Necessary and sufficient conditions for the well (1 + r)e^(−r) to bind

In the continuum in three dimensions, H = −∇² − g v(r) (ħ = 1, mass ½), with v(r) = (1 + r)e^(−r). For angular momenta ℓ = 0, 1, 3, 5, 6, 7 and 8, bound the coupling at which the first bound state appears.

Bounds and their coefficients are rounded outwards (lower bounds down, sufficient couplings up). The table of lower bounds and the errors come from the printed numbers.

With t = ln r and λ = ℓ + ½, a sector binds exactly when some w(t), which stands for √r times the radial function, has ∫(w′² + λ²w²) dt < g∫q w² dt, where q = r²v. Hölder's inequality and the sharp Sobolev inequality on the line then require g^p I(p) ≥ C(2λ)^(2p−1), with I(p) = ∫q^p dt and C = p^p Γ(p)²/((p − 1)^(p−1) Γ(2p)) (Glaser–Martin–Grosse–Thirring). p = 1 is Bargmann's condition.

I(1) = ∫ r(1 + r)e^(−r) dr = 3, so g ≥ 2λ/3
I(5/4) = ∫ r^(3/2) (1 + r)^(5/4) e^(−5r/4) dr ≈ 3.08223, so g ≥ 1.0477λ^(6/5)
I(3/2) = ∫ r²(1 + r)^(3/2) e^(−3r/2) dr ≈ 3.24299, so g ≥ 1.1656λ^(4/3)
I(2) = ∫ r³(1 + r)²e^(−2r) dr = 15/4 = 3.75, so g ≥ 1.1925λ^(3/2)
I(3) = ∫ r⁵(1 + r)³e^(−3r) dr = 12040/2187 ≈ 5.50526, so g ≥ 1.0935λ^(5/3)
I(4) = ∫ r⁷(1 + r)⁴e^(−4r) dr = 564165/65536 ≈ 8.60847, so g ≥ 1.0017λ^(7/4)
I(6) = ∫ r¹¹(1 + r)⁶e^(−6r) dr = 391315925/17006112 ≈ 23.0103, so g ≥ 0.88466λ^(11/6)
p → ∞ is Hardy's bound. q peaks at r ≈ 2.73, where dq/dr = r(2 + 2r − r²)e^(−r) vanishes, and q ≤ 1.8131 gives g ≥ 0.55154λ².

The resulting lower bounds on g are:
ℓ | p = 1 | 5/4 | 3/2 | 2 | 3 | 4 | 6 | ∞
0 | 0.333 | 0.456 | 0.4625 | 0.421 | 0.344 | 0.297 | 0.248 | 0.137
1 | 1.00 | 1.70 | 2.00 | 2.190 | 2.149 | 2.03 | 1.86 | 1.24
3 | 2.33 | 4.71 | 6.19 | 7.80 | 8.82 | 8.971 | 8.79 | 6.75
5 | 3.66 | 8.10 | 11.3 | 15.3 | 18.7 | 19.78 | 20.142 | 16.6
6 | 4.33 | 9.90 | 14.1 | 19.7 | 24.7 | 26.50 | 27.360 | 23.3
7 | 5.00 | 11.7 | 17.1 | 24.4 | 31.4 | 34.0 | 35.56 | 31.0
8 | 5.66 | 13.6 | 20.2 | 29.5 | 38.7 | 42.3 | 44.74 | 39.8

As v never rises, the s wave also needs √g ∫√v dr ≥ π/2 (Calogero–Cohn), and ∫√v dr ≈ 3.31136 gives g ≥ 0.225. Martin's s-wave condition is g² ∫v dr ∫r²v dr ≥ 1. Here ∫v dr = 2 and ∫r²v dr = 8, so g ≥ 0.249.

Any trial w gives a sufficient coupling, the left side's integral over the right's. Calogero's has a kink at r = R, and the Sobolev optimizers are smooth.
ℓ = 0: √min(r/R, R/r) with R = 2.5 gives 1/1.8702, or 0.535. √sech(ln(r/2.3)) gives (3π/8)/2.51230, or 0.4690.
ℓ = 1: min(r/R, R/r)^(3/2) with R = 2.6 gives 3/1.0043, or 2.99. sech(3 ln(r/2.5)/2) gives 4/1.79893, or 2.224.
ℓ = 3: min(r/R, R/r)^(7/2) with R = 2.7 gives 7/0.49451, or 14.16. sech³(7 ln(r/2.6)/6) gives (64/5)/1.42348, or 8.9921.
ℓ = 5: min(r/R, R/r)^(11/2) with R = 2.7 gives 11/0.32311, or 34.1. sech⁵(11 ln(r/2.6)/10) gives (512/21)/1.20845, or 20.176.
ℓ = 6: min(r/R, R/r)^(13/2) with R = 2.8 gives 13/0.27460, or 47.4. sech⁵(13 ln(r/2.6)/10) gives (6656/231)/1.05003, or 27.441.
ℓ = 7: min(r/R, R/r)^(15/2) with R = 2.8 gives 15/0.23884, or 62.9. sech⁸(15 ln(r/2.6)/16) gives (98304/2431)/1.12805, or 35.848.
ℓ = 8: min(r/R, R/r)^(17/2) with R = 2.8 gives 17/0.21126, or 80.5. sech⁸(17 ln(r/2.7)/16) gives (32768/715)/1.013228, or 45.232.

A validated node count gives the true thresholds, and relative errors are measured from the middle of its interval. The table has them for the better upper bound and for the best finite p above. Its last columns share out the latter's loss, unless that is negligible, between the two inequalities, in the true state (uncertified).
ℓ | between | upper bound's error | p | its error | Hölder's share | Sobolev's
0 | 0.46734 and 0.46735 | 0.35% | 3/2 | 1.0% | 79% | 21%
1 | 2.2127 and 2.2128 | 0.51% | 2 | 1.0% | 67% | 33%
3 | 8.98634 and 8.98635 | 0.064% | 4 | 0.17% | 74% | 26%
5 | 20.1622 and 20.1623 | 0.068% | 6 | 0.10% | 67% | 33%
6 | 27.4036 and 27.4037 | 0.14% | 6 | 0.16% | 62% | 38%
7 | 35.747 and 35.748 | 0.28% | 6 | 0.52% | 56% | 44%
8 | 45.1946 and 45.1947 | 0.083% | 6 | 1.0% | 54% | 46%

Where the rounded working above lands on a short decimal, the bound is taken one unit further out, to allow for the digits not shown.